A two-dimensional trion with unlike holes: a lower bound from the local energy, built term by term

Particles 1, 2 and 3 move in the xy plane with masses 4, 5 and 1 and charges 1, 1 and −1, and their centre of mass is at rest. The distances of 1 and 2 from 3 are a and b, and from each other u. Throughout, ∇² stands for Σ∇ᵢ²/mᵢ and ∇f·∇g for Σ∇ᵢf·∇ᵢg/mᵢ, summed over the moving particles. E is the ground-state energy. In units with ħ = 1, in which the Coulomb energy of unit charges at unit distance is 1,
  H = −∇²/2 + V, with V = −1/a − 1/b + 1/u.
A large variational calculation gives E ≈ −1.91517 (computed), and the continuum starts at −5/3. The task is to prove a lower bound without a basis set.

The configurations are |a − b| ≤ u ≤ a + b. The cosines of the triangle's angles at 1, 2 and 3 are c₁ = (a² + u² − b²)/(2au), c₂ = (b² + u² − a²)/(2bu) and c = (a² + b² − u²)/(2ab). The lowest state is unique and has no nodes, so it is a function of a, b and u. With Δ = ∇²,
  |∇a|² = 5/4, |∇b|² = 6/5, |∇u|² = 9/20, ∇a·∇b = c, ∇a·∇u = c₁/4, ∇b·∇u = c₂/5, Δa = 5/(4a), Δb = 6/(5b), Δu = 9/(20u).

The local energy of φ = exp(−S) is
  W = Hφ/φ = V + ΔS/2 − |∇S|²/2.
For any state ψ of this form, integration by parts gives ⟨ψ|H − W|ψ⟩ = ∫|∇ψ − ψ∇φ/φ|²/2 ≥ 0, so E ≥ inf W (Barta's inequality). Here S must be finite inside the region. It may have cusps, but no kink across a surface, which would add a delta function to W. W is concave in the coefficients of S, so optimizing them is a convex problem with one constraint for each configuration, and only a few constraints are active. Adding a multiple of f to S changes W at the rate Δf/2 − ∇S·∇f. It can raise the best bound by at most its coefficient times the sum of these rates, weighted by the active constraints' Lagrange multipliers. Limits are for ε → 0⁺. Where W diverges, the constraint is that its leading coefficient is not negative, and the rates are those of that coefficient. The rates use the printed coefficients. Multipliers and optimized values are only computed. The multipliers add up to 1, apart from those where W diverges, and negligible ones are left out. “Proved” means that W ≥ the bound, with its denominators cleared, was verified rigorously for all configurations by Bernstein subdivision. Proved bounds are rounded down, and the gaps and their percentages come from the bounds and E as printed.

Start with S = αa + βb + γu, for which
  W = (5α − 8)/(8a) + (3β − 5)/(5b) + (9γ + 40)/(40u) − 5α²/8 − 3β²/5 − 9γ²/40 − αβc − αγc₁/4 − βγc₂/5.
With γ = 0, β = 1.67 and α = 1.6, E ≥ −6 is proved, which leaves a gap of 4.1 to the computed E.
At the optimum, the active constraints are:
  (1) a = 1/ε + 1, b = 1, u = 1/ε (particle 1 far away, in line on the same side of 3): W → −5α²/8 − αβ − αγ/4 − 3β²/5 + βγ/5 − 9γ²/40 + 3β/5 − 1, multiplier 0.5
  (2) a = 1, b = 1/ε + 1, u = 1/ε (particle 2 far away, in line on the same side of 3): W → −5α²/8 − αβ + αγ/4 − 3β²/5 − βγ/5 − 9γ²/40 + 5α/8 − 1, multiplier 0.5
  (3) a = 1 + ε, b = ε, u = 1 (particle 2 at 3, in line on the same side of 3): εW → 3β/5 − 1, multiplier 5.5
  (4) a = ε, b = 1 + ε, u = 1 (particle 1 at 3, in line on the same side of 3): εW → 5α/8 − 1, multiplier 5.4
Constraint (1) lies on a = 1/ε + ℓ, b = ℓ, u = 1/ε for some ℓ, where
  W → (3β − 5)/(5ℓ) − 5(α + 0.8β + 0.2γ)²/8 − (β − γ)²/5.

Each new term comes from a scan of simple ones, with constants sized from the variational wave function. Every candidate in turn is added, with all the coefficients roughly optimized, and one is picked by how much of the gap it closes, with a penalty for a long Δf. The other candidates shown are sampled afterwards, favouring those that gain, but leaving out any that beat it or nearly tie. Pairs of the candidates shown are tried too, though some may be skipped. A pair is kept only if it looks clearly better than those tried that include the term picked and have no tiny coefficient. The search also tries dropping a term that it added earlier, or changing any constant in it. These tries are reported only when they are adopted.

Round 1. About 190 candidates are tried for a term δf, including these:
  f = au/(a + u), Δf = (9a⁴ + a³u − 10ab²u − 15au³ + 25u⁴)/(20au(a + u)³).
  f = a²/(b + u), Δf = 5/(b + u) − 6a²/(5b(b + u)²) − 9a²/(20u(b + u)²) − a(4c + c₁)/(b + u)² + a²(33 + 8c₂)/(10(b + u)³).
  f = ln(1 + a² + u²), Δf = (34 + 4a² + 5b² + 20u²)/(5(1 + a² + u²)²).
  f = ab/(a + b), Δf = (24a⁴ + 16a³b + 15ab³ − 40abu² + 25b⁴)/(20ab(a + b)³).
With all the coefficients optimized again:
  f | rates at (1), (2), (3), (4) | weighted sum | best δ | bound
  au/(a + u) | −0.93, −3.0, 0, 0.63 | 1.4 | no gain (meaning under about 1% of what is left to gain)
  a²/(b + u) | −4.3, 0, −0.6, 0 | −5.5 | −0.21 | −5.3
  ln(1 + a² + u²) | 0, 0, 0, 0 | 0 | no gain
  ab/(a + b) | −3.0, −3.0, 0.6, 0.63 | 3.7 | 0.38 | −4.7
Keep ab/(a + b), so that S = αa + βb + γu + δab/(a + b).
With δ = 0.4, γ = 0.8, β = 1.27 and α = 1.21, E ≥ −4.8 is proved, which leaves a gap of 2.9.
At the optimum, the active constraints are:
  (1) a = 1/ε² + 1/ε, b = 1/ε, u = 1/ε² (both far away, in line on the same side of 3): W → −5α²/8 − αβ − αγ/4 − αδ − 3β²/5 + βγ/5 − 6βδ/5 − 9γ²/40 + γδ/5 − 3δ²/5, multiplier 1
  (2) a = 0.185ε, b = ε, u = 1.185ε (both at 3, in line on opposite sides of 3): the coefficient of 1/ε in W, multiplier 0.93
  (3) a = ε, b = 0.082ε, u = 1.082ε (both at 3, in line on opposite sides of 3): the coefficient of 1/ε in W, multiplier 0.35

Round 2. About 190 candidates are tried for a term ηf, including these:
  f = (b − u)²/(1 + a), Δf = 12(b − u)/(5b(1 + a)) − 9(b − u)/(10u(1 + a)) + (33 − 8c₂)/(10(1 + a)) − 5(b − u)²/(4a(1 + a)²) + (b − u)(c₁ − 4c)/(1 + a)² + 5(b − u)²/(2(1 + a)³).
  f = 1/(0.5 + a + b), Δf = −5/(4a(0.5 + a + b)²) − 6/(5b(0.5 + a + b)²) + (49 + 40c)/(10(0.5 + a + b)³).
  f = ln(0.5 + a − b + u), Δf = 5/(4a(0.5 + a − b + u)) − 6/(5b(0.5 + a − b + u)) + 9/(20u(0.5 + a − b + u)) − (29 − 20c + 5c₁ − 4c₂)/(10(0.5 + a − b + u)²).
  f = u(a − b)/(5 + a + b).
  f = b/(1 + a + u), Δf = 6/(5b(1 + a + u)) − 2(5c + c₂)/(5(1 + a + u)²) − 5b/(4a(1 + a + u)²) − 9b/(20u(1 + a + u)²) + b(17 + 5c₁)/(5(1 + a + u)³).
  f = (b − u)²/(3 + a), Δf = 12(b − u)/(5b(3 + a)) − 9(b − u)/(10u(3 + a)) + (33 − 8c₂)/(10(3 + a)) − 5(b − u)²/(4a(3 + a)²) + (b − u)(c₁ − 4c)/(3 + a)² + 5(b − u)²/(2(3 + a)³).
With all the coefficients optimized again:
  f | rates at (1), (2), (3) | weighted sum | best η | bound
  (b − u)²/(1 + a) | 8.8, 0, 0 | 8.8 | no gain
  1/(0.5 + a + b) | 0, −16, −32 | −26 | −0.29 | −3.53
  ln(0.5 + a − b + u) | 0, 5.9, −13 | 0.94 | 0.15 | −4.64
  u(a − b)/(5 + a + b) | 5.8, 0, 0 | 5.8 | no gain
  b/(1 + a + u) | 0, 0.6, 7.3 | 3.1 | 1.2 | −4.31
  (b − u)²/(3 + a) | 8.8, 0, 0 | 8.8 | no gain
Keep 1/(0.5 + a + b), so that S = αa + βb + γu + δab/(a + b) + η/(0.5 + a + b).
With η = −0.3, δ = 1.2, γ = 0.7, β = 0.7 and α = 0.63, E ≥ −3.57 is proved, which leaves a gap of 1.7.
At the optimum, the active constraints are:
  (1) a = 0.6, b = 0.1, u = 0.5 (in line on the same side of 3): multiplier 0.35
  (2) a = 0.1, b = 0.6, u = 0.5 (in line on the same side of 3): multiplier 0.3
  (3) a = 1/ε² + 1/ε, b = 1/ε, u = 1/ε² (both far away, in line on the same side of 3): W → −5α²/8 − αβ − αγ/4 − αδ − 3β²/5 + βγ/5 − 6βδ/5 − 9γ²/40 + γδ/5 − 3δ²/5, multiplier 0.25
  (4) a = 0.15102, b = 0.15102, u = 0.3 (167° apart as seen from 3): multiplier 0.1

Round 3. About 190 candidates are tried for a term ζf, including these:
  f = b²/(1 + a + u)², Δf = 24/(5(1 + a + u)²) − 5b²/(2a(1 + a + u)³) − 9b²/(10u(1 + a + u)³) − 8b(5c + c₂)/(5(1 + a + u)³) + 3b²(17 + 5c₁)/(5(1 + a + u)⁴).
  f = ln(1 + a² + u²).
  f = u²/(a + b), Δf = 9/(5(a + b)) − 5u²/(4a(a + b)²) − 6u²/(5b(a + b)²) − u(5c₁ + 4c₂)/(5(a + b)²) + u²(49 + 40c)/(10(a + b)³).
  f = u²/(1 + a + b + u), Δf = 9/(5(1 + a + b + u)) − 5u²/(4a(1 + a + b + u)²) − 6u²/(5b(1 + a + b + u)²) − u(45 + 20c₁ + 16c₂)/(20(1 + a + b + u)²) + u²(29 + 20c + 5c₁ + 4c₂)/(5(1 + a + b + u)³).
With all the coefficients optimized again:
  f | rates at (1), (2), (3), (4) | weighted sum | best ζ | bound
  b²/(1 + a + u)² | 0.39, −1.6, 0, 1.2 | −0.22 | −0.42 | −3.45
  ln(1 + a² + u²) | −0.81, 2.1, 0, 2.3 | 0.58 | 0.27 | −3.46
  u²/(a + b) | 3.6, 3.8, 5.4, −7.2 | 3.0 | 0.30 | −2.98
  u²/(1 + a + b + u) | 0.27, 0.32, 1.3, −0.21 | 0.49 | 1.9 | −3.03
Keep u²/(a + b), so that S = αa + βb + γu + δab/(a + b) + η/(0.5 + a + b) + ζu²/(a + b).
With ζ = 0.3, η = −0.4, δ = 1.05, γ = 0.2, β = 0.93 and α = 0.86, E ≥ −3 is proved, which leaves a gap of 1.1.
At the optimum, the active constraints are:
  (1) a = 0.83, b = 0.17, u = 0.66 (in line on the same side of 3): multiplier 0.41
  (2) a = 0.21, b = 0.22, u = 0.43 (in line on opposite sides of 3): multiplier 0.24
  (3) a = 0.17, b = 0.85, u = 0.68 (in line on the same side of 3): multiplier 0.18
  (4) a = 1.06/ε, b = 1/ε, u = 0.06/ε (both far away, in line on the same side of 3): multiplier 0.17
  (5) a = ε, b = 1/ε + ε, u = 1/ε (particle 1 at 3, particle 2 far away, in line on the same side of 3): εW → 5α/8 + 5δ/8 − 5ζ/8 − 1, multiplier 1

Round 4. About 190 candidates are tried for a term κf, including these:
  f = u²/(0.5 + u), Δf = 9/(5(0.5 + u)) − 9u/(4(0.5 + u)²) + 9u²/(10(0.5 + u)³).
  f = (u − a)²/(0.3 + b)², Δf = −5(u − a)/(2a(0.3 + b)²) + 9(u − a)/(10u(0.3 + b)²) + (17 − 5c₁)/(5(0.3 + b)²) − 12(u − a)²/(5b(0.3 + b)³) + 8(5c − c₂)(u − a)/(5(0.3 + b)³) + 36(u − a)²/(5(0.3 + b)⁴).
  f = 1/(1 + a + b + u), Δf = −5/(4a(1 + a + b + u)²) − 6/(5b(1 + a + b + u)²) − 9/(20u(1 + a + b + u)²) + (29 + 20c + 5c₁ + 4c₂)/(5(1 + a + b + u)³).
  f = (b − u)²/(0.5 + b + u).
  f = (b − u)/(2 + b + u), Δf = 6/(5b(2 + b + u)) − 9/(20u(2 + b + u)) − 6(b − u)/(5b(2 + b + u)²) − 9(b − u)/(20u(2 + b + u)²) − 3/(2(2 + b + u)²) + (33 + 8c₂)(b − u)/(10(2 + b + u)³).
  f = ln(10 + a² + b² + u²), Δf = (580 + 12a² + 15b² + 60u²)/(5(10 + a² + b² + u²)²).
With all the coefficients optimized again:
  f | rates at (1), (2), (3), (4), (5) | weighted sum | best κ | bound
  u²/(0.5 + u) | 0.22, −0.17, 0.29, −0.13, 0 | 0.080 | 4.1 | −2.72
  (u − a)²/(0.3 + b)² | −4.4, −7.0, 3.6, 0, 0 | −2.8 | −0.034 | −2.95
  1/(1 + a + b + u) | 0.47, −0.97, 0.41, 0, 0 | 0.034 | 0.52 | −2.97
  (b − u)²/(0.5 + b + u) | 1.6, 0.34, 0.15, −2.1, 0 | 0.41 | no gain
  (b − u)/(2 + b + u) | 0.11, 0.94, −0.74, 0, 0 | 0.14 | no gain
  ln(10 + a² + b² + u²) | −0.062, 0.44, −0.050, 0, 0 | 0.071 | 0.29 | −2.97
Keep u²/(0.5 + u), so that S = αa + βb + γu + δab/(a + b) + η/(0.5 + a + b) + ζu²/(a + b) + κu²/(0.5 + u).
With κ = 4, ζ = 0.29, η = −0.44, δ = 1.14, γ = −3.2, β = 0.82 and α = 0.75, E ≥ −2.73 is proved, which leaves a gap of 0.81.

So far, S = 0.75a + 0.82b − 3.2u + 1.14ab/(a + b) − 0.44/(0.5 + a + b) + 0.29u²/(a + b) + 4u²/(0.5 + u)
gives E ≥ −2.73. The gap is 20% of the first one, and 330% of the binding energy. Optimized, all the terms give −2.72, and leaving out one that was added earlier would give:
  without ab/(a + b): −5.9
  without 1/(0.5 + a + b): −4.3
  without u²/(a + b): −3.26

The search went further. Those steps are left out, as each gained little or was not proved, but they did lead to a better bound. The best one proved is E ≥ −2.43, which leaves a gap of 0.51, and comes from
  S = 0.611a + 0.68b − 3.2u + 0.17ab/(a + b) − 1.14/(1 + a + b) + 0.45u²/(a + b) + 3.4u²/(0.5 + u) + 1.4ab/(0.5 + a + b) + 0.03 ln(0.2 + a + b − u).